Glauber dynamics of the Widom–Rowlinson mixture on the martini lattice

Every site of the martini lattice, a honeycomb with every second site replaced by a triangle (each triangle site has 2 triangle bonds and 1 linking bond; each lone site has 3 linking bonds) has a particle A or B, or none (0). A configuration's weight has a factor 0 per bond that joins A to B, 2/3 per particle on triangle sites and 1/4 per particle on lone sites. At rate 1 each site is redrawn given the rest. Bound the generator's least nonzero decay rate Δ, for all large periodic systems whose sides are multiples of 6 cells.

All bounds and ranges are rounded outwards (lower limits down, upper ones up). The percentage width comes from the printed bounds.

Dobrushin's bound. A one-site difference between two coupled copies heals at rate 1. It spreads to a neighbour no faster than its influence, the total variation by which it changes that neighbour's law. So Δ ≥ 1 − Σ influence. Throughout, outside neighbours are treated as independent, even if shared or adjacent, which only adds cases. A site's law, as one neighbour (the partner) changes, with one row for each value of its odds, up to symmetry:
other neighbours | odds A:0:B without the partner | odds if the partner is A, 0, B | influence
triangle site, triangle bond:
triangle A, linking B | 0:1:0 | 0:1:0, 0:1:0, 0:1:0 | 0
triangle 0, linking 0 | 2:3:2 | 2:3:0, 2:3:2, 0:3:2 | 2/5
triangle A, linking A | 2:3:0 | 2:3:0, 2:3:0, 0:1:0 | 2/5
triangle site, linking bond:
triangle AB | 0:1:0 | 0:1:0, 0:1:0, 0:1:0 | 0
triangle 00 | 2:3:2 | 2:3:0, 2:3:2, 0:3:2 | 2/5
triangle AA | 2:3:0 | 2:3:0, 2:3:0, 0:1:0 | 2/5
lone site, linking bond:
linking AB | 0:1:0 | 0:1:0, 0:1:0, 0:1:0 | 0
linking 00 | 1:4:1 | 1:4:0, 1:4:1, 0:4:1 | 1/5
linking AA | 1:4:0 | 1:4:0, 1:4:0, 0:1:0 | 1/5
Here weighting triangle and lone sites 6:7 multiplies each term by the neighbour's weight over the site's, and 1 − max(2·2/5 + (7/6)·1/5, (18/7)·2/5) is −1/30, so it fails.

Pairs. Minus the generator is a sum H of projectors hₓ = 1 − (conditional average over site x), which commute unless adjacent, so H² ≥ H + Σ{h,h′} over bonds. Also {h,h′} ≥ −c(th + h′/t) for any t > 0, with c the two sites' maximal correlation given the rest. The largest distinct values:
bond | their odds without each other | joint weights | c²
triangle | 2:3:0, 2:3:2 | [[4,6,0], [6,9,6], [0,0,0]] | 4/35
triangle | 2:3:0, 0:3:2 | [[0,2,0], [0,3,2], [0,0,0]] | 4²/(2·5·5·2) = 4/25
linking | 2:3:0, 1:4:1 | [[2,8,0], [3,12,3], [0,0,0]] | 1/15
linking | 2:3:0, 0:4:1 | [[0,8,0], [0,12,3], [0,0,0]] | 24²/(8·15·20·3) = 2/25
linking | 2:3:2, 1:4:0 | [[2,8,0], [3,12,0], [0,8,0]] | 2/35
So c ≤ 2/5 on triangle bonds and 0.2829 on linking bonds. Then weighting triangle and lone sites 6:5 multiplies each term by the neighbour's weight over the site's, and 1 − max(2·2/5 + (5/6)·0.2829, (18/5)·0.2829) is about −0.036, so it fails.

Clusters. A semidefinite program shares the products in H² among the bonds and the connected sets of k sites, so that each set's Σb{h,h′} + Σah is ≥ 0 for every boundary. Then Δ ≥ 1 − Σa, summed over the sets that contain a site.
k | shapes | boundary cases | Δ ≥ (each a constant) | Δ ≥ (each a depends on the neighbours) | unknowns in the latter | seconds
2 | 2 | 24 | fails (≈ −0.032) | fails (≈ −0.032) | 21 | 0.04
3 | 3 | 112 | 0.186 | 0.209 | 85 | 0.3
Without the positive products of non-neighbours, k = 3 gives 0.160.

Upper bound. Δ ≤ ⟨H²⟩/⟨H⟩ for any test function. Take Σεₓuₓ, with u = 1, 0, −1 on A, 0, B and ε of one sign. With dₓ = hₓuₓ, the ratio is 1 + 2Σ_bonds Re(ε*ε′)⟨dd′⟩/Σ_sites |ε|²⟨d²⟩. Each average lies between its extremes over all boundary conditions of a surrounding patch:
patch | ⟨d²⟩ triangle | ⟨d²⟩ lone | ⟨dd′⟩ triangle | ⟨dd′⟩ linking | Δ ≤
6 sites (0.03 s) | 0.288 to 0.354 | 0.137 to 0.264 | −0.111 to −0.064 | −0.0701 to −0.0304 | 0.573
10 sites (0.1 s) | 0.292 to 0.322 | 0.153 to 0.166 | −0.0811 to −0.0649 | −0.0476 to −0.0322 | 0.486
12 sites (0.4 s) | 0.3 to 0.32 | 0.156 to 0.166 | −0.0807 to −0.067 | −0.0376 to −0.0341 | 0.462
Per cell, the last is 1 + (−6·0.067 − 6·0.0341)/(3·0.32 + 0.166). So 0.209 ≤ Δ ≤ 0.462, a width of 55% of the upper bound.